Frustrating spins 1/2 on an 11-site fragment of the face-centred cubic lattice

All 11 sites have spin s = 1/2. H = Σ J Sᵢ·Sⱼ over 22 bonds:
J = 1 on 1–3, 1–4, 1–5, 1–6, 2–3, 3–8, 3–9, 4–9, 5–10, 6–7, 6–10, 6–11
J = x on 2–8, 2–9, 3–4, 3–5, 4–6, 5–6, 7–10, 7–11, 8–9, 10–11
As x rises from 0, bound the first point x* at which the ground state's total spin changes.

Bounds are rounded outwards (lower ones down, upper ones up), and the intercepts and slopes of the states' lines are rounded up. Percentages come from the printed bounds.

Write H = A + xB. For x ≤ 0, Lieb–Mattis applies to the sublattices {1,2,7…11} and {3,4,5,6}, of spins 7×1/2 = 7/2 and 4×1/2 = 2, so S = 3/2. Let E be the lowest energy with S = 3/2, and F that of the other 5 sectors. Certified diagonalization (<0.1 s) gives, at x = 0:
S | multiplets | energy ≥ | slope ⟨B⟩ ≤
1/2 | 132 | −4.482 | 1.712
3/2 | 165 | −4.655 | 1.935
5/2 | 110 | −3.746 | 1.882
7/2 | 44 | −2.304 | 1.705
9/2 | 10 | −0.046 | 2.341
The one sector left out has energy ≥ 2.999.

Split B into solvable pieces, with S(…) summing spins:
  S(3,6)·S(4,5) ≥ −1×(1 + 1) = −2
  0.5 S(2,8,9)² ≥ 0.5×(1/2)×(3/2) = 0.375; likewise S(7,10,11)²
Subtract the squares' s(s+1) terms, 3×0.75 = 2.25. So B ≥ −2 + 2×0.375 − 2.25 = −3.5. By Weyl, F ≥ −4.482 − 3.5x while E's state at x = 0 gives E ≤ −4.654 + 1.935x, so x* ≥ 0.172/5.435 ≥ 0.0316.

E and F are concave, so they lie above their chords and below their states' lines ⟨A⟩ + x⟨B⟩. The spin holds while one of E's lines is under F's chords, and has changed once one of F's lines is under E's chords. A coarse scan first finds the spin changed at x = 0.5, so start there.
x = 0.5: E ≥ −3.961 with line −4.187 + 0.456x, and F ≥ −4.021 (S = 1/2) with line −3.768 − 0.505x.
  −4.654 + 1.935x minus F's chord is −0.172 at 0 and 0.3345 at 0.5, so x* ≥ 0.5×0.172/0.5065 ≥ 0.16.
  −3.768 − 0.505x minus E's chord is 0.887 at 0 and −0.0595 at 0.5, so x* ≤ 0.5×0.887/0.9465 ≤ 0.47.
x = 0.3: E ≥ −4.148 with line −4.55 + 1.341x, and F ≥ −4.049 (S = 1/2) with line −4.379 + 1.105x.
  [0, 0.3] is safe: at worst, where two of E's lines meet at 0.104/0.594, −4.315 < −4.230.
  −4.55 + 1.341x minus F's chord is −0.0987 at 0.3 and 0.1415 at 0.5, so x* ≥ 0.3 + 0.2×0.0987/0.2402 ≥ 0.382.
  −3.768 − 0.505x minus E's chord is 0.2285 at 0.3 and −0.0595 at 0.5, so x* ≤ 0.3 + 0.2×0.2285/0.288 ≤ 0.459.
x = 0.4: E ≥ −4.032 with line −4.416 + 0.961x, and F ≥ −3.988 (S = 1/2) with line −3.924 − 0.157x.
  [0.3, 0.4] is safe: at worst, at 0.4, −4.031 < −3.988.
  −4.416 + 0.961x minus F's chord is −0.0436 at 0.4 and 0.0855 at 0.5, so x* ≥ 0.4 + 0.1×0.0436/0.1291 ≥ 0.433.
  −3.768 − 0.505x minus E's chord is 0.062 at 0.4 and −0.0595 at 0.5, so x* ≤ 0.4 + 0.1×0.062/0.1215 ≤ 0.452.
x = 0.46: E ≥ −3.9828 with line −4.292 + 0.6725x, and F ≥ −4.0033 (S = 1/2) with line −3.8372 − 0.3607x.
  −4.292 + 0.6725x minus F's chord is −0.035 at 0.4 and 0.02065 at 0.46, so x* ≥ 0.4 + 0.06×0.035/0.05565 ≥ 0.4377.
  −3.8372 − 0.3607x minus E's chord is 0.05052 at 0.4 and −0.020322 at 0.46, so x* ≤ 0.4 + 0.06×0.05052/0.070842 ≤ 0.4428.
x = 0.44: E ≥ −3.9972 with line −4.3375 + 0.7736x, and F ≥ −3.9968 (S = 1/2) with line −3.8687 − 0.2908x.
  [0.4, 0.44] is safe: at worst, at 0.44, −3.9971 < −3.9968.
  −4.3375 + 0.7736x minus F's chord is −0.000316 at 0.44 and 0.021656 at 0.46, so x* ≥ 0.44 + 0.02×0.000316/0.021972 ≥ 0.4402.
  −3.8687 − 0.2908x minus E's chord is 0.000548 at 0.44 and −0.019668 at 0.46, so x* ≤ 0.44 + 0.02×0.000548/0.020216 ≤ 0.4406.

So 0.4402 ≤ x* ≤ 0.4406. The width is 0.091% of the lower end, and Weyl's bound reached 7.2% of that end. To first order in x, S = 1/2 would cross at (−4.482 + 4.655)/(1.935 − 1.712) ≈ 0.776. Classical spins start to cant near 0.305. Further diagonalization finds a ground state with S = 1/2 at x = 0.442, 0.5, 1, 1.5, 2, 3, 5 and 10.